Free energy of the spin-½ XY antiferromagnet on the Lieb lattice at T = 3

The infinite Lieb lattice has sites A, B and C in each cell (x,y). The bonds are A–B, A–B(−1,0), A–C, A–C(0,−1) and their translates, where a bare letter means cell 0. Each site has Pauli matrices X, Y, Z, and H is the sum of XᵢXⱼ + YᵢYⱼ over bonds. Bound f = −T ln tr e^(−H/T) per site.

Bounds are rounded outwards (lower ones down, upper ones up). Gaps and their scale Δ come from the printed numbers, and Δ is rounded up.

Cover the lattice with copies of a tile of N sites. The product of their Gibbs states gives Nf ≤ −T ln tr e^(−H_tile/T) + ⟨cut bonds⟩ (Gibbs–Bogoliubov). For a lower bound, put bonds related by H's symmetries in one class, and divide each coupling in the tile by the share of its class that the tiles keep. H is then the mean of that tiling's symmetric images, and as f is concave in H, Nf is at least the scaled tile's free energy.

The tile 1 = A, 2 = B, 3 = C has these levels, with Sᶻ = ΣZᵢ/2.
Sᶻ = ±1/2: on ↑↑↓, ↑↓↑, ↓↑↑, [0, 0, 2; 0, 0, 2; 2, 2, 0] gives −2√2, 0, 2√2
Sᶻ = ±3/2: 0
The trace is 2e^(0.9428) + 4 + 2e^(−0.943) ≈ 9.913, and the cut bonds average zero, so f ≤ −2.2938. Scaling 1–2, 1–3 by 2 makes the trace 2e^(1.885618) + 4 + 2e^(−1.8856) ≈ 17.4843, so f ≥ −2.8614.

These are the bounds from the most compact tiles found, with times that leave out that search.
N | bonds kept | f ≥ | f ≤ | time
3 | 2 of 4 | −2.8614 | −2.2938 | 0.03 s
6 | 5 of 8 | −2.7100 | −2.3432 | 0.02 s
9 | 8 of 12 | −2.6737 | −2.3597 | 0.09 s
12 | 12 of 16 | −2.6118 | −2.3919 | 3 s

Now order the sites by y, then x, then letter. Give each a shield, a few earlier sites, and let h be its bonds to earlier sites. By strong subadditivity, f is at least the mean over sites of ⟨h⟩ − T[S(site and shield) − S(shield)]. Each term alone is at least −T ln λmax(R), where R is e^(−h/T) traced over the site.
A has the earlier neighbours B(−1,0), C(0,−1), and R has eigenvalues 2.000, 2.478 (×2), 2.957. Its shield then grows by C(1,−1), C(−1,0), C(2,−1).
B has the earlier neighbour A, and R = 2.231. Its shield then grows by C(1,−1), C(2,−1), C(3,−1), C(−1,0).
C has the earlier neighbour A, and R = 2.231. Its shield then grows by C(−1,0), C(−2,0), B, C(1,−1).
So −ln(2.957 × 2.231 × 2.231) gives f ≥ −2.69. The Markov entropy decomposition instead minimizes that mean over density matrices that agree wherever their images under H's symmetries overlap, with shields grown to k sites. Its gap to the best tiling's f ≤ −2.3919 is given relative to Δ = 0.429, the most that the best lower bound lets f lie below −T ln 2.
k | unknown averages | f ≥ | gap/Δ | time
1 | 4 | −2.5849 | 45% | 0.2 s
2 | 8 | −2.5217 | 30% | 0.1 s
3 | 47 | −2.5119 | 28% | 0.2 s
4 | 165 | −2.5080 | 27% | 0.5 s
5 | 507 | −2.5078 | 27% | 3 s

These are some uncertified averages in the density matrices that attain those bounds, with a dash where none of them holds the sites.
average | k = 1 | k = 2 | k = 5
⟨XX⟩ on A, B | −0.364 | −0.327 | −0.310
⟨XX⟩ on B(−1,0), C(0,−1) | 0.570 | 0.173 | 0.094
⟨XX⟩ on A, C(1,−1) | – | −0.315 | −0.030
⟨XX⟩ on C, C(−1,0) | – | 0.108 | 0.017

For comparison, the high-temperature series −T ln 2 − (4/3)T⁻¹ + (10/9)T⁻³ is no bound. It is set beside the bounds on f here.
T | k = 4 ≥ | tiles ≤ | series
12 | −8.429 | −8.400 | −8.428
6 | −4.380 | −4.322 | −4.376
3 | −2.508 | −2.391 | −2.483
3/2 | −1.817 | −1.581 | −1.599
3/4 | −1.701 | −1.316 | 0.336